Partition function of an Ising spin glass on a sawtooth ring of 5 triangles

Spins σ = ±1 on sites a to j have H = −ΣJσσ′ over 15 bonds.
J = 1: ac, ai, cd, eg
J = −1: ab, aj, bc, ce, de, ef, fg, gh, gi, hi, ij
Bound ln Z at kT = 1.

Bounds are rounded outwards (lower ones down, upper ones up), and the gaps between them come from the printed numbers.

As a trial state, keep only the tree ac, ai, bc, ce, de, ef, eg, gh, ij. Correlations multiply along it, with t = tanh(1) = 0.7616, so the other bonds' J⟨σσ⟩ are: ab via c, t²; aj via i, t²; cd via e, t²; fg via e, t²; gi via eca, t⁴; hi via geca, −t⁵. Gibbs–Bogoliubov adds (4t² + t⁴ − t⁵)/T to 10 ln 2 + 9 ln cosh(1), so ln Z ≥ 13.235. Retuning the tree's correlations gives 14.469, with gh moving most, to −0.02.

If a random tree contains each bond with probability ρ, then H is the mean of tree models with couplings J/ρ, and convexity bounds ln Z from above. With the two trees
ab, ai, bc, de, eg, fg, gh, hi, ij
ab, ac, ai, aj, cd, ce, ef, gh, gi
equally likely, ln Z ≤ 10 ln 2 + 3 ln cosh(1) + 6 ln cosh(2) ≤ 16.183. Over all 810 spanning trees, ρ is the effective resistance: 8/15 on ac, ai, ce, eg, gi; 19/30 on ab, aj, bc, cd, de, ef, fg, gh, hi, ij. That gives 16.019.

Any n sites can hold Σρ ≤ n − 1, and within that limit the best ρ evens out |J|/ρ. The densest part is the whole graph, with Σ|J| = 15 for nine tree bonds. So ln Z ≤ 10 ln 2 + 9 ln cosh(5/3) ≤ 16.009, whatever the signs.

Splitting Z by the relative signs of some spins merges them into one, which feels the sum of their fields. Each line bounds one branch's ln Z with its own best ρ, after any constant ΣJσσ′/T among the merged spins.
g = h: field e − f − 2i; −1 + 9 ln 2 + ln cosh(2) + 7 ln cosh(12/7) ≤ 13.935
g = −h: field e − f; 1 + 9 ln 2 + 8 ln cosh(3/2) ≤ 14.082
g = h = f: field −2i; −2 + 8 ln 2 + ln cosh(2) + 6 ln cosh(3/2) ≤ 10.0029
g = h = −f: field 2e − 2i; 8 ln 2 + 2 ln cosh(2) + 5 ln cosh(9/5) ≤ 13.8643
g = −h = f: field 0; 8 ln 2 + 6 ln cosh(3/2) ≤ 10.6779
g = −h = −f: field 2e; 2 + 8 ln 2 + ln cosh(2) + 6 ln cosh(3/2) ≤ 14.0029
g = h = f = e: field −c − d − 2i; −2 + 7 ln 2 + ln cosh(2) + 5 ln cosh(9/5) ≤ 9.8461
g = h = f = −e: field c + d − 2i; −2 + 7 ln 2 + ln cosh(2) + 5 ln cosh(9/5) ≤ 9.8461
g = h = −f = e: field −c − d − 2i; 2 + 7 ln 2 + ln cosh(2) + 5 ln cosh(9/5) ≤ 13.8461
g = h = −f = −e: field c + d − 2i; −2 + 7 ln 2 + ln cosh(2) + 5 ln cosh(9/5) ≤ 9.8461
g = −h = f = e: field −c − d; 7 ln 2 + 6 ln cosh(3/2) ≤ 9.9847
g = −h = f = −e: field c + d; 7 ln 2 + 6 ln cosh(3/2) ≤ 9.9847
g = −h = −f = e: field −c − d; 4 + 7 ln 2 + 6 ln cosh(3/2) ≤ 13.9847
g = −h = −f = −e: field c + d; 7 ln 2 + 6 ln cosh(3/2) ≤ 9.9847
The table sums Z over these branches and those of further splits, giving each its own retuned tree for the lower bound. The spins are picked greedily for the upper bound, in an untimed search. Gaps are relative to ln Z − 10 ln 2, which by enumeration is 7.606.
spins merged | ln Z ≥ | ln Z ≤ | gap | time
gh | 14.499 | 14.705 | 2.7% | 0.09 s
ghf | 14.508 | 14.658 | 2.0% | 0.1 s
ghfe | 14.508 | 14.665 | 2.1% | 0.3 s
ghfed | 14.517 | 14.622 | 1.4% | 0.4 s
ghfeda | 14.521 | 14.621 | 1.3% | 0.8 s
ghfedab | 14.527 | 14.566 | 0.51% | 1 s

Of five rings of 3 bonds, ghi is frustrated. Enumeration gives the levels −13 (×4), −9 (×32), −5 (×184), −1 (×368), … and ln Z = 14.537. Bethe's choice ρ = 1 gives 13.438, which the bounds already show to be too low. At other temperatures, without branching, ln Z is bounded as follows.
T | tree ≥ | exact | reweighted ≤
4 | 7.28 | 7.44 | 7.70
2 | 8.75 | 9.04 | 9.76
1/2 | 27.38 | 27.39 | 30.71
1/4 | 53.38 | 53.39 | 60.70